Weighted cluster bounds for the spinless t–V model on a two-dimensional net with 7-rings, 8-rings and four sites per cell at n = 1/2

Spinless fermions move on an infinite two-dimensional lattice with sites A, B, C and D in each cell. Each cell's bonds, with the far end's cell offset in brackets, are of four types:
  α: A–C, D–A(1,0)
  β: B–C, B–D
  γ: C–D(1,0)
  δ: D–C(1,1)
Coordination numbers are 2 for A and B, and 4 for C and D.

  H = Σ_bonds [−t T_ij + V q_i q_j],

with T_ij = c†_i c_j + h.c. and q_i = n_i − ½. Here t = 1 and V = −0.5. There are n = 1/2 fermions per site, or 2 per cell, and e is the ground-state energy per site. How well do clusters of 2 to 14 sites bound e from below?

Bounds are rounded outwards (lower ones down, upper ones up). Unless stated otherwise, gaps and percentages come from the printed numbers.

Single bonds. First write H as a sum of two-site operators h.
  α, 2 per cell (1 = A, 2 = C): h = −T_12 − 0.5 q_1 q_2. With N = 0 to 2 fermions the lowest levels are −0.125, −0.875 and −0.125.
  β, 2 per cell (1 = B, 2 = C): the same h as α.
  γ, 1 per cell (1 = C, 2 = D): the same h as α.
  δ, 1 per cell (1 = D, 2 = C): the same h as α.
The minima add, so e ≥ [2 × (−0.875) + 2 × (−0.875) − 0.875 − 0.875]/4 = −1.3125.

Upper bounds come from trial states. Uncorrelated sites, filled at random, have energy 0. A Hartree–Fock state with about equal densities on equivalent sites gives e ≤ −0.6901. Separate strips holding 11/12 of the bonds, in matrix-product states of bond dimension 120, give e ≤ −0.6709. A gap is the distance from a lower bound to −0.6901, relative to the energy 0.6901 gained over the uncorrelated sites.

Anderson's clusters. Averaging a ground state over the lattice's symmetries keeps its energy and gives equivalent terms equal means. The equivalent sites are C ~ D. So if a cluster operator h has the same total coefficient, for each type of term, as one cell of H − μ Σ q_i, then 4e = ⟨h⟩, which is at least the lowest level λ of h over all sectors of particle number. Each bound has its own best μ, and a cluster's means refer to a mixture of the lowest states of h with the right density. Several clusters (I, II, …) may share h, and then their λ add. In equal sharing, each of them counts once for every symmetric copy that it has per cell. The table gives the lower bound on e when each total is shared equally, and when the shares are optimized. Sites are named by position, so B10 is site B of cell (1,0).
row | sites | shape | bonds | largest sector | equal weights | optimized | gap | seconds
(a) | A00 B00 C00; C00 D10 C21 | path; path | 1α 1β; 1γ 1δ | 3 | −0.9711 | −0.9711 | 41% | <0.1
(b) | A00 B00 C00 D10; B00 C00 D00 C11 | star; path | 1α 1β 1γ; 2β 1δ | 6 | −0.9366 | −0.8773 | 27% | <0.1
(c) | C00 B10 D10 A20 C21 | star | 1α 1β 1γ 1δ | 10 | −0.7458 | −0.7458 | 8.1% | <0.1
(d) | B00 C00 D00 A10 D10 C11 | tree | 1α 2β 1γ 1δ | 20 | −0.8786 | −0.8682 | 26% | <0.1
(e) | C00 B10 C10 D10 A20 C21 | tree | 1α 2β 1γ 1δ | 20 | −0.8247 | −0.7419 | 7.5% | <0.1
(f) | A00 B00 C00 D00 A10 D10 C11 | tree | 2α 2β 1γ 1δ | 35 | −0.8003 | −0.8003 | 16% | <0.1
(g) | C00 B10 C10 D10 A20 C20 C21 | tree | 2α 2β 1γ 1δ | 35 | −0.8676 | −0.7404 | 7.3% | 0.1
(h) | B00 C00 D00 A10 B10 C10 D10 C21 | 7-ring, one dangling site | 2α 4β 1γ 1δ | 70 | −0.8752 | −0.8428 | 22% | 0.2
(i) | C00 D00 A10 B10 C10 D10 A20 C21 | tree | 3α 2β 1γ 1δ | 70 | −0.8216 | −0.7417 | 7.5% | 0.3
(j) | B00 C00 D00 A10 B10 C10 D10 A20 C21 | 7-ring, two dangling sites | 3α 4β 1γ 1δ | 126 | −0.8146 | −0.7401 | 7.2% | 0.5
(k) | A00 B00 C00 D00 A10 B10 C10 D10 A20 C21 | 7-ring, three dangling sites | 4α 4β 1γ 1δ | 252 | −0.8042 | −0.7398 | 7.2% | 0.8
(l) | B00 C00 D00 A10 B10 C10 D10 A20 C20 C21 | 7-ring, three dangling sites | 4α 4β 1γ 1δ | 252 | −0.8509 | −0.7392 | 7.1% | 1
(m) | B00 C00 D00 A10 B10 C10 D10 C11 A21 B21 C21 D21 | 7-ring, 8-ring, one dangling site | 3α 6β 2γ 2δ | 924 | −0.8432 | −0.8145 | 18% | 2
(n) | D00 D01 A11 B11 C11 D11 A21 B21 C21 D21 A31 C32 | 7-ring, five dangling sites | 5α 4β 1γ 2δ | 924 | −0.7969 | −0.7375 | 6.9% | 4
(o) | B00 C00 D00 A10 B10 C10 D10 B11 C11 D11 A21 B21 C21 D21 | two 7-rings, 8-ring | 4α 8β 2γ 2δ | 3432 | −0.8151 | −0.8020 | 16% | 5
(p) | D00 C01 D01 A11 B11 C11 D11 A21 B21 C21 D21 C22 A31 C32 | 7-ring, seven dangling sites | 5α 4β 2γ 3δ | 3432 | −0.7683 | −0.7252 | 5.1% | 23
With equal weights (d), (e), (f), (g), (h), (i), (j), (k), (l), (m), (n), (o) and (p) each lose to some smaller cluster. Optimized, (e) with 6 sites beats every equal-weight row. At equal size, optimized (i) beats (h), (n) beats (m) and (p) beats (o) despite having fewer bonds.

Number the sites as listed, from 1. Row (b) has bonds α 13, β 23, γ 34 in I and β 12 13, δ 34 in II. Its optimized weights, at μ = 0, round to
  h on I = −2 T_13 − 1.32 T_23 − T_34 − q_1 q_3 − 0.43 q_2 q_3 − 0.5 q_3 q_4.
  h on II = −0.68 T_13 − T_34 − 0.57 q_1 q_3 − 0.5 q_3 q_4.
With 0, 1, 2, … fermions the lowest levels are about −0.48, −2.422, −2.406, −2.422, −0.48 on I; −0.27, −1.087, −1.087, −1.087, −0.27 on II. The proved minima give e ≥ [−2.4223 − 1.0867]/4 ≥ −0.8773.

Row (d) has bonds α 34, β 12 13, γ 25, δ 36. Its optimized weights, at μ = 0, round to
  h = −2 T_34 − 0.72 T_12 − 1.28 T_13 − T_25 − T_36 − q_3 q_4 − 0.57 q_1 q_2 − 0.43 q_1 q_3 − 0.5 q_2 q_5 − 0.5 q_3 q_6.
The levels are about −0.75, −2.66, −3.473, −3.461, −3.473, −2.66, −0.75. The proved minimum gives e ≥ −3.4727/4 ≥ −0.8682.

Row (e) has bonds α 45, β 23 24, γ 14, δ 46. Its optimized weights, at μ = 0, round to
  h = −2 T_45 − 0.17 T_23 − 1.83 T_24 − T_14 − T_46 − q_4 q_5 − 0.4 q_2 q_3 − 0.6 q_2 q_4 − 0.5 q_1 q_4 − 0.5 q_4 q_6.
The levels are about −0.75, −2.969, −2.967, −2.952, −2.967, −2.969, −0.75. The proved minimum gives e ≥ −2.9687/4 ≥ −0.7422. A separate certificate, not shown, has less rounded coefficients, and its own minimum over all particle numbers gives −0.7419.

Row (g) has bonds α 45 56, β 23 24, γ 14, δ 47. In its certificate, at μ = 0, h is the sum over rows of the coefficient times the average of the operators.
operators | equal share | mean at equal shares (uncertified) | optimized coefficient, rounded
T_ij on α bonds, total −2:
  T_45 | 1/2 | 0.38 | −1.89
  T_56 | 1/2 | 0.92 | −0.11
T_ij on β bonds, total −2:
  T_23 | 1/2 | 0.92 | −0.11
  T_24 | 1/2 | 0.38 | −1.89
q_i q_j on α bonds, total −1:
  q_4 q_5 | 1/2 | −0.03 | −0.76
  q_5 q_6 | 1/2 | −0.21 | −0.24
q_i q_j on β bonds, total −1:
  q_2 q_3 | 1/2 | −0.21 | −0.24
  q_2 q_4 | 1/2 | −0.03 | −0.76
The terms that leave no choice add −T_14 − T_47 − 0.5 q_1 q_4 − 0.5 q_4 q_7.
The levels are about −0.75, −2.953, −2.961, −2.961, −2.961, −2.961, −2.953, −0.75. The proved minimum gives e ≥ −2.9614/4 ≥ −0.7404. Equal weights let ⟨T_23⟩ exceed ⟨T_24⟩ by 0.54, and the optimum brings both to about 0.61.

Reweighting (g) gains 0.1272, or 72% of its gap at equal weights. By the unrounded bounds of separate runs, reweighting only T_ij gives over 99% of that gain, only q_i q_j gives 81% and only q_i gives under 1%. Reweighting all but T_ij gives 81%, all but q_i q_j gives over 99% and all but q_i gives over 99%.

The gap 0.0503 of (g) splits among the terms of H by the difference of their uncertified means:
term | coefficient per site | mean in the bound | in the best trial state | part of the gap
T_ij on α bonds | −0.5 | 0.6125 | 0.5612 | 0.0257
T_ij on β bonds | −0.5 | 0.6125 | 0.5617 | 0.0254
T_ij on γ bonds | −0.25 | 0.3438 | 0.3561 | −0.0031
T_ij on δ bonds | −0.25 | 0.3438 | 0.3472 | −0.0009
q_i q_j on α bonds | −0.25 | −0.0822 | −0.0791 | −0.0008
q_i q_j on β bonds | −0.25 | −0.0822 | −0.0787 | −0.0009
q_i q_j on γ bonds | −0.125 | −0.0121 | −0.0316 | 0.0024
q_i q_j on δ bonds | −0.125 | −0.0121 | −0.0301 | 0.0023
These approximate parts add up to 0.0501.

Result: −0.7252 ≤ e ≤ −0.6901, a gap of 5.1%. The lower bound comes from row (p), by a separate certificate that is not shown.